Stability against breakup of charges (−2, −2, +5, −1) of masses (5, 3, 1.5, 1) in a plane

Four point charges move in a continuous plane, with H = Σ pᵢ²/2mᵢ + Σᵢ<ⱼ qᵢqⱼ/rᵢⱼ and ħ = 1. Particles 1 to 4 have charges −2, −2, +5, −1 and masses 5, 3, 1.5, 1. E is the bottom of the spectrum, at zero total momentum. Labels such as 13 name groups of particles. Is there a bound state, and by how much?

All bounds are rounded outwards (lower ones down, upper ones up). Percentages come from the printed numbers and, except the first trial function's, are rounded down.

By the HVZ theorem the continuum starts at the lowest breakup into two fragments. A trial energy proves binding only against lower bounds on those. A fragment with no attraction counts as 0, and a pair with attraction −g/r and ν = 1/mᵢ + 1/mⱼ has −2g²/ν. Triples are bounded below by a verified local energy (Barta) or by their pairs. Upper bounds come from Gaussians or from their own breakups. Rounded outwards:
13: g = 10, ν = 13/15, energy [−230.77, −230.76]
23: g = 10, ν = 1, energy −200
34: g = 5, ν = 5/3, energy −30
123: [−364.14, −362.29], at least 56% below its pair 13
134: [−247.33, −245.99], at least 6.5% below its pair 13
234: [−216.00, −214.79], at least 7.3% below its pair 23

The breakups are:
fragments | their charges | energy
123 + 4 | +1, −1 | [−364.14, −362.29]
134 + 2 | +2, −2 | [−247.33, −245.99]
13 + 24 | +3, −3 | [−230.77, −230.76]
234 + 1 | +2, −2 | [−216.00, −214.79]
14 + 23 | −3, +3 | −200
12 + 34 | −4, +4 | −30
124 + 3 | −5, +5 | 0
The lowest is 123 + 4. If the lowest breakup has oppositely charged fragments, their 1/r tail binds them. Here every breakup is of that type. So the system is bound whatever a trial function gives.

A first trial function is exp(−Σ aᵢⱼrᵢⱼ²), with a₁₃ = 170, a₂₃ = 100, a₃₄ = 0.60 and the rest zero. Its kinetic energy is Σaν ≈ (170 × 13/15 + 100 × 1 + 0.60 × 5/3) ≈ 248. Each ⟨1/r⟩ is √(2π/Ω), where Ω is the pair's resistance in a network of conductances aᵢⱼ: Ω₁₂ = 0.01588, Ω₁₃ = 0.005882, Ω₁₄ = 1.673, Ω₂₃ = 0.01000, Ω₂₄ = 1.677, Ω₃₄ = 1.667. The potential energy is 4 × 19.89 − 10 × 32.68 + 2 × 1.938 − 10 × 25.07 + 2 × 1.936 − 5 × 1.941 ≈ −500. The total, about −252, is 31% short of −364.14.

Sums of such Gaussians, with every aᵢⱼ locally optimized as a random search adds terms, under a growing cap on their widths, give in ball arithmetic the upper bounds U. Margins are relative, and rounded down.
Gaussians | U | margin below −364.14 | below −362.29 (no proof) | seconds
1 | −273 | −25.1% | −24.7% | 0.02
3 | −340 | −6.63% | −6.16% | 0.1
8 | −360 | −1.14% | −0.633% | 0.5
20 | −363.51 | −0.174% | 0.336% | 1.4
60 | −364.34 | 0.0549% | 0.565% | 3.8
200 | −364.44 | 0.0823% | 0.593% | 16

U first passes −364.14 with 60 Gaussians. The system is bound, by at least 0.300. A separate splitting of H into triples gives E ≥ −368.8, so the binding energy is at most 6.51.

In the last trial state (⟨1/r⟩ is rounded so as to raise the energy, and ⟨r⟩ is uncertified):
pairs | qᵢqⱼ | ⟨1/r⟩ | ⟨r⟩ | ⟨r⟩ of the pair alone
12 | +4 | 25.596 | 0.0618 | –
13 | −10 | 44.869 | 0.0444 | 0.0433
14 | +2 | 4.0708 | 0.490 | –
23 | −10 | 37.758 | 0.0527 | 0.0500
24 | +2 | 4.0029 | 0.492 | –
34 | −5 | 4.2253 | 0.490 | 0.167